Sharing the kinetic energy among the terms of the potential −10/√r + 4 ln r + r⁴ in four dimensions

In the continuum in four dimensions, H = −∇² + V(r) (ħ = 1, mass ½), with V(r) = −10/√r + 4 ln r + r⁴. Bound the lowest level E for ℓ = 0, ℓ = 2 and ℓ = 4 by splitting H into three one-term problems. Errors, in brackets, are relative to the kinetic energy.

Bounds are rounded outwards (lower ones down, upper ones up), and the scaled levels ε are rounded down. Errors come from the printed numbers.

Give each term a share x of T = −∇². The lowest level of a sum is at least the sum of the lowest levels, which by scaling are 10^(4/3) ε/x^(1/3) for −10/√r, 4[ε − ½ ln(4/x)] for 4 ln r and x^(2/3) ε for r⁴. Each ε is the level for coefficients of unit size. It depends on λ, where the centrifugal term is (λ² − ¼)/r². Validated node counts bound ε from below. The best shares make ⟨T⟩ equal in the pieces' own ground states. Next, λ²/r² can have its own shares y, so that a piece's kinetic part is proportional to x(−d²/dr² − 1/(4r²)) + yλ²/r², and its own λ is λ√(y/x). The best y make the pieces agree on ⟨1/r²⟩ too. Moments are uncertified, as is a piece's slack, which is its energy in the true state minus its lowest level. Errors are measured from the middle of the true level's interval.

For ℓ = 0, λ = 1, and the true level has −6.9318 < E < −6.9317, ⟨T⟩ ≈ 6.44 and ⟨1/r²⟩ ≈ 3.66. With ε = −0.34284, 1.38618 and 5.39422, equal shares give −10.653 + 0.575 + 2.593, or E ≥ −7.49 (8.7%), and ⟨T⟩ ≈ 10.7, 6.00 and 5.19. Shares 0.495, 0.318 and 0.187 give −9.337 + 0.481 + 1.764, or E ≥ −7.10 (2.6%), with ⟨T⟩ ≈ 6.29, 6.29 and 6.29, and ⟨1/r²⟩ ≈ 3.87, 3.65 and 2.90. With both kinds of share:
term | x | y | own λ | ε | level | ⟨1/r²⟩ | share of slack
−10/√r | 0.39 | 0.56 | 1.1983 | −0.317476 | −9.3617 | 3.67 | 31%
4 ln r | 0.31 | 0.318 | 1.0128 | 1.39359 | 0.4594 | 3.67 | 11%
r⁴ | 0.3 | 0.122 | 0.63770 | 4.22587 | 1.8938 | 3.67 | 58%
This sums to E ≥ −7.009 (1.2%), so y removes 54% of the error. The radial function exp(−½(r/b)²) has ⟨H⟩ ≈ 2/b² − 9.19063/√b + 0.845569 + 4 ln b + 6b⁴. At b = 0.564 that is 6.287 − 12.238 − 1.445 + 0.607, so E ≤ −6.78 (2.4%). The radial function exp(−½(r/b)^1.6) has ⟨H⟩ ≈ 1.22732/b² − 8.23251/√b + 1.75789 + 4 ln b + 18.0541b⁴. At b = 0.437 that is 6.4268 − 12.4535 − 1.5534 + 0.6584, so E ≤ −6.921 (0.17%).

For ℓ = 2, λ = 3, and the true level has 4.59067 < E < 4.59068, ⟨T⟩ ≈ 10.3 and ⟨1/r²⟩ ≈ 0.865. With ε = −0.200595, 2.15784 and 12.8431, equal shares give −6.233 + 3.662 + 6.174, or E ≥ 3.60 (9.6%), and ⟨T⟩ ≈ 6.23, 6.00 and 12.3. Shares 0.229, 0.194 and 0.577 give −7.064 + 2.579 + 8.901, or E ≥ 4.41 (1.8%), with ⟨T⟩ ≈ 10.3, 10.3 and 10.3, and ⟨1/r²⟩ ≈ 0.948, 0.925 and 0.817. With both kinds of share:
term | x | y | own λ | ε | level | ⟨1/r²⟩
−10/√r | 0.11 | 0.265 | 4.6564 | −0.156008 | −7.0148 | 0.866
4 ln r | 0.12 | 0.218 | 4.0435 | 2.40546 | 2.6087 | 0.867
r⁴ | 0.77 | 0.517 | 2.4582 | 10.679 | 8.9713 | 0.866
This sums to E ≥ 4.565 (0.25%), so y removes 86% of the error. The radial function r² exp(−½(r/b)²) has ⟨H⟩ ≈ 4/b² − 7.37165/√b + 2.512235 + 4 ln b + 20b⁴. At b = 0.622 that is 10.33902 − 9.34694 + 0.61297 + 2.99358, so E ≤ 4.5987 (0.078%).

For ℓ = 4, λ = 5, and the true level has 14.94068 < E < 14.94069, ⟨T⟩ ≈ 15.9 and ⟨1/r²⟩ ≈ 0.524. With ε = −0.149577, 2.58871 and 21.59, equal shares give −4.65 + 5.39 + 10.38, or E ≥ 11.1 (24%), and ⟨T⟩ ≈ 4.65, 6.00 and 20.8. Shares 0.133, 0.126 and 0.741 give −6.313 + 3.439 + 17.679, or E ≥ 14.80 (0.88%), with ⟨T⟩ ≈ 15.8, 15.9 and 15.9, and ⟨1/r²⟩ ≈ 0.564, 0.556 and 0.513. With both kinds of share:
term | x | y | own λ | ε | level | ⟨1/r²⟩
−10/√r | 0.049 | 0.149 | 8.7190 | −0.10659 | −6.2755 | 0.525
4 ln r | 0.061 | 0.14 | 7.5748 | 2.96084 | 3.4770 | 0.522
r⁴ | 0.89 | 0.711 | 4.4690 | 19.1614 | 17.7291 | 0.524
This sums to E ≥ 14.930 (0.067%), so y removes 92% of the error. The radial function r⁴ exp(−½(r/b)^2.2) has ⟨H⟩ ≈ 7.768373/b² − 6.98505/√b + 2.91271 + 4 ln b + 24.80026b⁴. At b = 0.699 that is 15.89922 − 8.35470 + 1.48029 + 5.92059, so E ≤ 14.9454 (0.030%).